Testing eleven moments of five fermion modes

The c are fermion operators, and n = c†c. Does any state have these means?
  (a) ⟨n₁⟩ = 0.44, ⟨n₂⟩ = 0.84, ⟨n₅⟩ = 0.44, ⟨n₁n₂⟩ = 0.32, ⟨n₁n₃⟩ = 0.24, ⟨n₂n₃⟩ = 0.68, ⟨n₂n₄⟩ = 0.36, ⟨n₂n₅⟩ = 0.32, ⟨n₄n₅⟩ = 0.08, ⟨n₅c†₁c₂⟩ = 0.08, ⟨c†₂c†₃c₅c₄⟩ = 0.08
  (b) ⟨n₁⟩ = 0.2, ⟨n₂⟩ = 0.55, ⟨n₅⟩ = 0.95, ⟨n₁n₂⟩ = 0, ⟨n₁n₃⟩ = 0, ⟨n₂n₃⟩ = 0.3, ⟨n₂n₄⟩ = 0.2, ⟨n₂n₅⟩ = 0.3, ⟨n₄n₅⟩ = 0.4, ⟨n₅c†₁c₂⟩ = −0.5, ⟨c†₂c†₃c₅c₄⟩ = −0.5
  (c) ⟨n₁⟩ = 0.6, ⟨n₂⟩ = 0.7, ⟨n₅⟩ = 0.1, ⟨n₁n₂⟩ = 0.4, ⟨n₁n₃⟩ = 0.1, ⟨n₂n₃⟩ = 0.1, ⟨n₂n₄⟩ = 0.1, ⟨n₂n₅⟩ = 0.1, ⟨n₄n₅⟩ = 0, ⟨n₅c†₁c₂⟩ = 0, ⟨c†₂c†₃c₅c₄⟩ = 0
  (d) ⟨n₁⟩ = 0.9, ⟨n₂⟩ = 0.6, ⟨n₅⟩ = 0.6, ⟨n₁n₂⟩ = 0.1, ⟨n₁n₃⟩ = 0, ⟨n₂n₃⟩ = 0.3, ⟨n₂n₄⟩ = 0.4, ⟨n₂n₅⟩ = 0, ⟨n₄n₅⟩ = 0, ⟨n₅c†₁c₂⟩ = −0.5, ⟨c†₂c†₃c₅c₄⟩ = −0.3

(a) For A = x₁·c†₁c₃c₂ + x₂·c†₂c₅c₄ + x₃·n₅c₃ with real x, every state has ⟨A†A + AA†⟩ = xᵀMx ≥ 0 (the T2 condition). Here Mᵢⱼ is the real part of ⟨Oᵢ†Oⱼ + OⱼOᵢ†⟩, for the operators O in A. The given means are real, so the adjoint of each operator has the same mean:
  M₁₁ = ⟨n₁⟩ − ⟨n₁n₂⟩ − ⟨n₁n₃⟩ + ⟨n₂n₃⟩; M₁₂ = 0; M₁₃ = −⟨n₅c†₁c₂⟩
  M₂₂ = ⟨n₂⟩ − ⟨n₂n₄⟩ − ⟨n₂n₅⟩ + ⟨n₄n₅⟩; M₂₃ = ⟨c†₂c†₃c₅c₄⟩
  M₃₃ = ⟨n₅⟩
With the given numbers, M = [[0.56, 0, −0.08], [0, 0.24, 0.08], [−0.08, 0.08, 0.44]]. No principal 2 × 2 minor is negative. Completing squares,
  25xᵀMx = (2/3)(3x₂ + x₃)² + (2/7)(7x₁ − x₃)² + (211/21)x₃².

No square has a negative coefficient, which proves nothing by itself. But the means are those of 2|11100⟩ + 2|11001⟩ − |10110⟩ − |10101⟩ + |10011⟩ + 3|01110⟩ − 2|01101⟩ + |00111⟩ (created in the order of the modes), of squared norm 25.

(b) With the given numbers, M = [[0.5, 0, 0.5], [0, 0.45, −0.5], [0.5, −0.5, 0.95]]. Completing squares,
  20xᵀMx = 10(x₁ + x₃)² + (1/9)(9x₂ − 10x₃)² − (19/9)x₃².

The squared forms are independent, so a negative coefficient makes xᵀMx negative for some x, and no state has these means. For example, A = −n₅c₃ + c†₁c₃c₂ − c†₂c₅c₄ demands ⟨n₁⟩ + ⟨n₂⟩ + ⟨n₅⟩ − ⟨n₁n₂⟩ − ⟨n₁n₃⟩ + ⟨n₂n₃⟩ − ⟨n₂n₄⟩ − ⟨n₂n₅⟩ + ⟨n₄n₅⟩ + 2⟨n₅c†₁c₂⟩ + 2⟨c†₂c†₃c₅c₄⟩ ≥ 0, but 0.2 + 0.55 + 0.95 + 0.3 − 0.2 − 0.3 + 0.4 + 2·(−0.5) + 2·(−0.5) = −0.1.

(c) With the given numbers, M = [[0.2, 0, 0], [0, 0.5, 0], [0, 0, 0.1]]. Completing squares,
  10xᵀMx = 2x₁² + 5x₂² + x₃².

The means pass, and are those of −2|11000⟩ + |10100⟩ + |10010⟩ − |01100⟩ + |01010⟩ + |01001⟩ − |00110⟩, of squared norm 10.

(d) With the given numbers, M = [[1.1, 0, 0.5], [0, 0.2, −0.3], [0.5, −0.3, 0.6]]. Completing squares,
  10xᵀMx = (1/2)(2x₂ − 3x₃)² + (1/6)(10x₁ + 3x₃)² − (17/3)x₁².

No state has these means: A = −2n₅c₃ + c†₁c₃c₂ − 2c†₂c₅c₄ demands ⟨n₁⟩ + 4⟨n₂⟩ + 4⟨n₅⟩ − ⟨n₁n₂⟩ − ⟨n₁n₃⟩ + ⟨n₂n₃⟩ − 4⟨n₂n₄⟩ − 4⟨n₂n₅⟩ + 4⟨n₄n₅⟩ + 4⟨n₅c†₁c₂⟩ + 8⟨c†₂c†₃c₅c₄⟩ ≥ 0, but 0.9 + 4·0.6 + 4·0.6 − 0.1 + 0.3 − 4·0.4 + 4·(−0.5) + 8·(−0.3) = −0.1.